Weighted cluster bounds for the t–J model on the honeycomb lattice with second-neighbour bonds at n = 2/3

Spin-½ electrons move on an infinite two-dimensional lattice with sites A and B in each cell, and the operators c are projected so that no site is doubly occupied. Each cell's bonds, with the far end's cell offset in brackets, are of two types:
  α (first neighbours): A–B, B–A(1,0), B–A(0,1), with t = −1, J = 0.5
  β (second neighbours): A–A(1,0), B–B(1,0), A–A(0,1), B–B(0,1), A–A(1,−1), B–B(1,−1), with t = −0.25, J = 0.03
Each site has nine bonds.

  H = Σ_bonds [−t T_ij + J(S_i·S_j − (1/4) n_i n_j)],

with T_ij = Σ_σ (c†_iσ c_jσ + h.c.), n_i = n_i↑ + n_i↓ and S_i the spin at i. There are n = 2/3 electrons per site, or 4/3 per cell, and e is the ground-state energy per site. How well do clusters of 2 to 10 sites bound e from below?

Bounds are rounded outwards (lower ones down, upper ones up), and levels are rounded down unless marked “about”; a tiny safety margin can shift even round values. Unless stated otherwise, gaps and percentages come from the printed numbers.

Single bonds. Sharing each site's terms equally among its bonds writes H − μ Σ n_i, with μ = 2, as a sum of two-site operators h.
  α, 3 per cell: h = T_12 + 0.5 S_1·S_2 − 0.125 n_1 n_2 − (2/9)(n_1 + n_2). With N = 0 to 2 electrons the lowest levels are 0, −11/9 and −17/18.
  β, 6 per cell: h = 0.25 T_12 + 0.03 S_1·S_2 − 0.0075 n_1 n_2 − (2/9)(n_1 + n_2). The levels are 0, −17/36 and −0.4745.
A cell has ⟨Σ n_i⟩ = 4/3, so e ≥ [3 × (−1.2223) + 6 × (−0.4745) + 2 × 4/3]/2 ≥ −1.9237.

Upper bounds come from trial states. Uncorrelated sites, filled at random, have energy −7/75. A Fermi sea with one fixed spin direction on each site (a net spin of 0.33 per site) gives e ≤ −0.7493. Separate strips holding 13/18 of the bonds, in matrix-product states of bond dimension 120, give e ≤ −0.7421. A gap is the distance from a lower bound to −0.7493, relative to the energy −7/75 + 0.7493 ≈ 0.6560 gained over the uncorrelated sites.

Anderson's clusters. Averaging a ground state over the lattice's symmetries keeps its energy and gives equivalent terms equal means. All sites are equivalent. So if a cluster operator h has the same total coefficient, for each type of term, as one cell of H − μ Σ n_i, then 2e − (4/3)μ = ⟨h⟩, which is at least the lowest level λ of h over all sectors of particle number and Sᶻ. Each bound has its own best μ, and a cluster's means refer to a mixture of the lowest states of h with the right density. The table gives the lower bound on e when each total is shared equally, and when the shares are optimized. Sites are named by position, so B10 is site B of cell (1,0).
row | sites | shape | bonds | largest sector | equal weights | optimized | gap | seconds
(a) | A00 B00 A01 | triangle | 2α 1β | 6 | −1.5001 | −1.5001 | 114% | <0.1
(b) | A00 B00 A01 A10 | complete graph | 3α 3β | 12 | −1.0683 | −1.0665 | 48% | <0.1
(c) | A01 B01 A10 B10 A11 | four triangles | 4α 4β | 30 | −1.1555 | −1.1053 | 54% | 0.1
(d) | A00 B00 A01 B01 A10 | five triangles | 4α 4β | 30 | −1.0838 | −0.9978 | 38% | 0.2
(e) | B00 A01 B01 A10 B10 A11 | eight triangles | 6α 6β | 90 | −1.1045 | −1.1045 | 54% | <0.1
(f) | A01 B01 A02 B10 A11 B11 | eight triangles | 5α 6β | 90 | −1.0586 | −0.9391 | 29% | 0.2
(g) | A00 B00 A01 B01 A10 B10 A11 | eleven triangles | 7α 8β | 210 | −1.0155 | −0.9613 | 32% | 1
(h) | A01 B01 A02 B02 B10 A11 B11 | ten triangles | 6α 8β | 210 | −1.0307 | −0.9285 | 27% | 3
(i) | A01 B01 A02 B02 B10 A11 B11 A12 | 14 triangles | 8α 10β | 560 | −0.9813 | −0.9225 | 26% | 3
(j) | A01 B01 A02 A10 B10 A11 B11 A20 | 13 triangles | 7α 10β | 560 | −1.0022 | −0.9096 | 24% | 3
(k) | A00 B00 A01 B01 A02 A10 B10 A11 A20 | 17 triangles | 9α 12β | 1680 | −0.9907 | −0.9368 | 29% | 4
(l) | A01 B01 A02 A10 B10 A11 B11 A12 A20 | 15 triangles | 8α 12β | 1680 | −1.0438 | −0.9060 | 24% | 41
(m) | B00 A01 B01 A02 B02 A10 B10 A11 B11 A12 | 20 triangles | 11α 14β | 4200 | −0.9746 | −0.9112 | 25% | 10
(n) | A01 B01 A02 A10 B10 A11 B11 A12 A20 A21 | 19 triangles | 9α 15β | 4200 | −1.0080 | −0.8944 | 22% | 19
With equal weights (c), (d), (e), (k), (l) and (n) each lose to some smaller cluster. Optimized, (f) with 6 sites beats every equal-weight row. At equal size, optimized (f) beats (e), (h) beats (g), (j) beats (i), (l) beats (k) and (n) beats (m) despite having fewer bonds.

Number the sites as listed, from 1. Row (b) has bonds α 12 23 24, β 13 14 34. Its optimized weights, at μ = −0.89, round to
  h = 3(T_12 + T_23 + T_24)/3 + 1.5(T_13 + T_14 + T_34)/3 + 1.5(S_1·S_2 + S_2·S_3 + S_2·S_4)/3 + 0.18(S_1·S_3 + S_1·S_4 + S_3·S_4)/3 − 0.375(n_1 n_2 + n_2 n_3 + n_2 n_4)/3 − 0.045(n_1 n_3 + n_1 n_4 + n_3 n_4)/3 + 1.5(n_1 + n_3 + n_4)/3 + 0.28 n_2.
With 0, 1, 2, … electrons the lowest levels are about 0.00, −0.946, −0.946, −0.946, 0.78. The proved minimum gives e ≥ [−0.9464 − 0.89 × 4/3]/2 ≥ −1.0666. Keeping more decimals of the minimum gives −1.0665.

Row (d) has bonds α 12 23 25 34, β 13 15 24 35. Its optimized weights, at μ = −0.03, round to
  h = 1.78(T_12 + T_25)/2 + 0.98 T_23 + 0.24 T_34 + 0.75(T_13 + T_35)/2 + 0.25 T_15 + 0.5 T_24 + 0.8(S_1·S_2 + S_2·S_5)/2 + 0.62 S_2·S_3 + 0.08 S_3·S_4 + 0.28(S_1·S_3 + S_3·S_5)/2 + 0.05 S_1·S_5 − 0.15 S_2·S_4 − 0.095(n_1 n_2 + n_2 n_5)/2 − 0.55 n_2 n_3 + 0.27 n_3 n_4 − 0.11(n_1 n_3 + n_3 n_5)/2 − 0.295 n_1 n_5 + 0.36 n_2 n_4 + 0.61(n_1 + n_5)/2 − 0.35 n_2 + 0.35 n_3 − 0.55 n_4.
The levels are about 0.00, −1.53, −1.966, −1.959, −1.952, −0.96. The proved minimum gives e ≥ [−1.9664 − 0.03 × 4/3]/2 = −1.0032. A separate certificate, not shown, has less rounded coefficients, and its own minimum over all particle numbers gives −0.9978.

Row (f) has bonds α 12 23 25 45 56, β 13 15 24 26 35 46. Its optimized weights, at μ = 0.28, round to
  h = 2.07(T_12 + T_23 + T_45 + T_56)/4 + 0.93 T_25 + 0.15(T_13 + T_46)/2 + 1.35(T_15 + T_24 + T_26 + T_35)/4 + 0.66(S_1·S_2 + S_2·S_3 + S_4·S_5 + S_5·S_6)/4 + 0.84 S_2·S_5 − 0.02(S_1·S_3 + S_4·S_6)/2 + 0.2(S_1·S_5 + S_2·S_4 + S_2·S_6 + S_3·S_5)/4 + 0.06(n_1 n_2 + n_2 n_3 + n_4 n_5 + n_5 n_6)/4 − 0.435 n_2 n_5 − 0.36(n_1 n_3 + n_4 n_6)/2 + 0.315(n_1 n_5 + n_2 n_4 + n_2 n_6 + n_3 n_5)/4 − 0.16(n_1 + n_3 + n_4 + n_6)/4 − 0.4(n_2 + n_5)/2.
The levels are about 0.00, −1.18, −2.254, −2.256, −2.252, −2.251, −1.65. The proved minimum gives e ≥ [−2.2557 + 0.28 × 4/3]/2 ≥ −0.9412. A separate certificate with less rounded coefficients gives −0.9391.

Row (j) has bonds α 12 23 26 45 56 58 67, β 13 14 16 25 27 36 46 48 57 68. In its certificate, at μ = 0.24, h is the sum over rows of the coefficient times the average of the operators.
operators | equal share | mean at equal shares (uncertified) | optimized coefficient, rounded
T_ij on α bonds, total 3:
  T_12, T_45 | 2/7 | −0.62 | 0.56
  T_23, T_58 | 2/7 | −0.63 | 0.51
  T_26, T_56 | 2/7 | −0.33 | 1.44
  T_67 | 1/7 | −0.57 | 0.49
T_ij on β bonds, total 1.5:
  T_13, T_48 | 1/5 | −0.52 | 0.14
  T_14 | 1/10 | −0.23 | 0.04
  T_16, T_46 | 1/5 | −0.07 | 0.4
  T_25 | 1/10 | −0.11 | 0.26
  T_27, T_57 | 1/5 | −0.02 | 0.27
  T_36, T_68 | 1/5 | −0.08 | 0.39
S_i·S_j on α bonds, total 1.5:
  S_1·S_2, S_4·S_5 | 2/7 | 0.05 | 0.19
  S_2·S_3, S_5·S_8 | 2/7 | 0.07 | 0.23
  S_2·S_6, S_5·S_6 | 2/7 | −0.01 | 1.01
  S_6·S_7 | 1/7 | −0.19 | 0.07
n_i n_j on α bonds, total −0.375:
  n_1 n_2, n_4 n_5 | 2/7 | 0.33 | −0.19
  n_2 n_3, n_5 n_8 | 2/7 | 0.34 | −0.195
  n_2 n_6, n_5 n_6 | 2/7 | 0.38 | −0.21
  n_6 n_7 | 1/7 | 0.31 | 0.22
S_i·S_j on β bonds, total 0.18:
  S_1·S_3, S_4·S_8 | 1/5 | 0.09 | 0.04
  S_1·S_4 | 1/10 | −0.29 | −0.04
  S_1·S_6, S_4·S_6 | 1/5 | −0.01 | 0.08
  S_2·S_5 | 1/10 | −0.14 | 0.06
  S_2·S_7, S_5·S_7 | 1/5 | −0.02 | 0
  S_3·S_6, S_6·S_8 | 1/5 | 0.0008 | 0.04
n_i n_j on β bonds, total −0.045:
  n_1 n_3, n_4 n_8 | 1/5 | 0.44 | −0.215
  n_1 n_4 | 1/10 | 0.49 | −0.03
  n_1 n_6, n_4 n_6 | 1/5 | 0.48 | 0.17
  n_2 n_5 | 1/10 | 0.35 | 0.03
  n_2 n_7, n_5 n_7 | 1/5 | 0.35 | −0.19
  n_3 n_6, n_6 n_8 | 1/5 | 0.49 | 0.19
n_i, total −0.48:
  n_1, n_4 | 1/4 | 0.71 | 0.15
  n_2, n_5 | 1/4 | 0.60 | 0.12
  n_3, n_8 | 1/4 | 0.72 | 0.14
  n_6 | 1/8 | 0.68 | −0.76
  n_7 | 1/8 | 0.58 | −0.13
The levels are about 0.00, −1.47, −1.91, −2.125, −2.139, −2.140, −2.139, −2.07, −1.50. The proved minimum gives e ≥ [−2.1403 + 0.24 × 4/3]/2 ≥ −0.9102. A separate certificate with less rounded coefficients gives −0.9096. Equal weights let ⟨T_27⟩ exceed ⟨T_13⟩ by 0.50, and the optimum brings both to about −0.15.

Reweighting (j) gains 0.0926, or 37% of its gap at equal weights. By the unrounded bounds of separate runs, reweighting only T_ij gives 52% of that gain, only n_i n_j gives 17%, only S_i·S_j gives 17% and only n_i gives 12%. Reweighting all but T_ij gives 68%, all but n_i n_j gives 96%, all but S_i·S_j gives 72% and all but n_i gives 98%.

The gap 0.1603 of (j) splits among the terms of H by the difference of their uncertified means:
term | coefficient per site | mean in the bound | in the best trial state | part of the gap
T_ij on α bonds | 1.5 | −0.473 | −0.436 | 0.056
T_ij on β bonds | 0.75 | −0.153 | −0.128 | 0.019
S_i·S_j on α bonds | 0.75 | −0.003 | 0.099 | 0.077
n_i n_j on α bonds | −0.1875 | 0.382 | 0.397 | −0.003
S_i·S_j on β bonds | 0.09 | −0.010 | 0.110 | 0.011
n_i n_j on β bonds | −0.0225 | 0.432 | 0.440 | −0.0002

Result: −0.8944 ≤ e ≤ −0.7493, a gap of 22%. The lower bound comes from row (n), by a separate certificate that is not shown.